Density-matrix conditions for a 12-site piece of the triangular lattice in the Hubbard model

The sites, with one orbital each, lie on a triangular grid:

   1   2   3   4
 5   6       7   8
   9  10  11  12

The 20 nearest-neighbour bonds are 1–2–3–4, 5–6, 7–8, 9–10–11–12, 1–5, 1–6, 2–6, 3–7, 4–7, 4–8, 5–9, 6–9, 6–10, 7–11, 7–12 and 8–12. The Hamiltonian is H = −t Σ hᵢⱼ + U Σ nᵢ↑nᵢ↓, where hᵢⱼ = Σσ (c†ᵢσ cⱼσ + h.c.) hops along a bond. Here t = 1 and U = 2, so energies are in units of t.

We bound E₀, the lowest energy of this finite lattice model with 10 electrons and any spin, by minimizing ⟨H⟩ under conditions that every two-electron density matrix obeys. The dual solutions are verified in interval arithmetic.

Bounds are rounded outwards (lower ones down, upper ones up). Gaps, gains and their percentages come from the printed numbers.

The one-electron levels are −3.449, −3.077, −1.618, −0.618 (twice), 0.280, 0.618, 1.449, 1.545, 1.618 (twice) and 2.252, so 10 free electrons close a shell below a gap of 0.898. The best determinant found gives E₀ ≤ −14.527 and a Lanczos vector of spin 0 over 627,264 determinants gives E₀ ≤ −15.123, a correlation energy of 0.596.

Averaged over spin rotations and the four permutations of the sites that preserve H, the one- and two-electron density matrices have 1446 distinct entries, which fix ⟨H⟩ and are tied by ⟨Σnᵢ⟩ = 10 and ⟨c†c(Σnᵢ − 10)⟩ = 0. Condition D asks for ⟨A†A⟩ ≥ 0 for every combination A of products cc, which gives blocks of 78 singlet and 66 triplet pairs. Alone, it lets all 45 electron pairs take the ground state of two electrons with the one-body terms divided by 9. That energy is at least −0.7378 for a singlet and −0.7252 for a triplet, so E₀ ≥ 45×(−0.7378) = −33.2010. This puts 7.82 electrons in one orbital.

Q does the same for c†c†, and G for c†c less a constant, with 144 charge and 144 spin operators. T1 and T2 ask for ⟨A†A + AA†⟩ ≥ 0 with A made of ccc or of c†cc, in which three-electron terms cancel. Here their terms lie on at most two sites or on one of the 34 connected triples. Symmetry splits the blocks further.

conditions | largest block | seconds | E₀ ≥ | gap/correlation energy
DQ | 26 | 2.9 | −16.639 | 254%
DG | 40 | 5.9 | −15.400 | 46%
DQG | 40 | 5.9 | −15.366 | 41%
DQG + T1 | 53 | 7.5 | −15.321 | 33%
DQG + T2 terms within a bond | 40 | 4.9 | −15.366 | 41%
DQG + T2 terms on any two sites | 112 | 9.4 | −15.321 | 33%
DQG + T1 + T2 | 163 | 20 | −15.240 | 20%

The optima found violate the missing conditions by these lowest eigenvalues, for A with a unit vector of coefficients over distinct products of spin orbitals.

optimum | Q (singlet, triplet) | G (charge, spin) | T1 (spin ½, 3/2) | T2 (spin ½, 3/2)
D | −3.9, −3.9 | −16, −31 | −3.2, −1.8 | −13, −11
DQ | imposed | −0.27, −0.27 | −0.057, −0.022 | −0.27, −0.24
DG | −0.048, −0.0012 | imposed | −0.012, −0.0023 | −0.017, −0.0085
DQG | imposed | imposed | −0.010, −0.00066 | −0.017, −0.0079
DQG + T1 | imposed | imposed | imposed | −0.0090, −0.0060

A most violated T2 operator at the DQG optimum has 0.5%, 68.8% and 30.7% of its weight on one, two and three sites. Of the 0.126 that T1 and T2 gain together, T1 alone brings 36% and T2 within bonds 0%. Taking one block out of DQG lowers its unrounded bound by 0.328 for G's spin block, 0.047 for D's singlets, 0.046 for G's charge block, 0.034 for Q's singlets and 0.010 for D's triplets, and by under 0.001 for Q's triplets. Some of the uncertified optimal moments compare with the symmetry-averaged trial state's as follows.

moment | DQ | DQG | all five | trial state
⟨n₁⟩ | 0.847 | 0.849 | 0.846 | 0.850
⟨n₂⟩ | 0.905 | 0.917 | 0.921 | 0.924
⟨n₅⟩ | 0.797 | 0.790 | 0.794 | 0.787
⟨n₆⟩ | 0.699 | 0.677 | 0.673 | 0.664
⟨n₁↑n₁↓⟩ | 0.047 | 0.110 | 0.118 | 0.129
⟨n₂↑n₂↓⟩ | 0.067 | 0.137 | 0.147 | 0.157
⟨n₅↑n₅↓⟩ | 0.032 | 0.080 | 0.090 | 0.099
⟨n₆↑n₆↓⟩ | 0.015 | 0.068 | 0.081 | 0.086
⟨h₁₂⟩ | 1.099 | 1.106 | 1.114 | 1.133
⟨h₁₅⟩ | 0.833 | 0.846 | 0.847 | 0.849
⟨h₁₆⟩ | 0.852 | 0.861 | 0.869 | 0.875
⟨h₂₃⟩ | 1.037 | 1.037 | 1.050 | 1.050
⟨h₂₆⟩ | 0.690 | 0.707 | 0.713 | 0.700
⟨S₁·S₂⟩ | −0.343 | −0.182 | −0.183 | −0.181
⟨S₁·S₅⟩ | −0.186 | −0.109 | −0.102 | −0.099
⟨S₁·S₆⟩ | −0.192 | −0.097 | −0.092 | −0.087
⟨S₂·S₃⟩ | −0.311 | −0.165 | −0.165 | −0.159
natural occupation 4 | 1.895 | 1.877 | 1.878 | 1.925
natural occupation 5 | 1.867 | 1.861 | 1.871 | 1.897
natural occupation 6 | 0.089 | 0.120 | 0.135 | 0.094
natural occupation 7 | 0.060 | 0.081 | 0.077 | 0.064

As U varies, the first three rungs give these lower bounds.

U | best determinant | trial spin | E₀ ≤ | DQ | DG | DQG | last gap/correlation energy
−4 | −28.352 | 0 | −29.923 | −181.644 | −30.742 | −30.644 | 46%
1 | −16.640 | 0 | −16.789 | −17.365 | −16.860 | −16.851 | 42%
2 | −14.527 | 0 | −15.123 | −16.639 | −15.400 | −15.366 | 41%
4 | −11.244 | 0 | −12.659 | −15.898 | −13.552 | −13.460 | 57%
8 | −7.981 | 0 | −10.072 | −15.302 | −11.994 | −11.791 | 82%
16 | −5.688 | 0 | −8.147 | −14.900 | −11.091 | −10.686 | 103%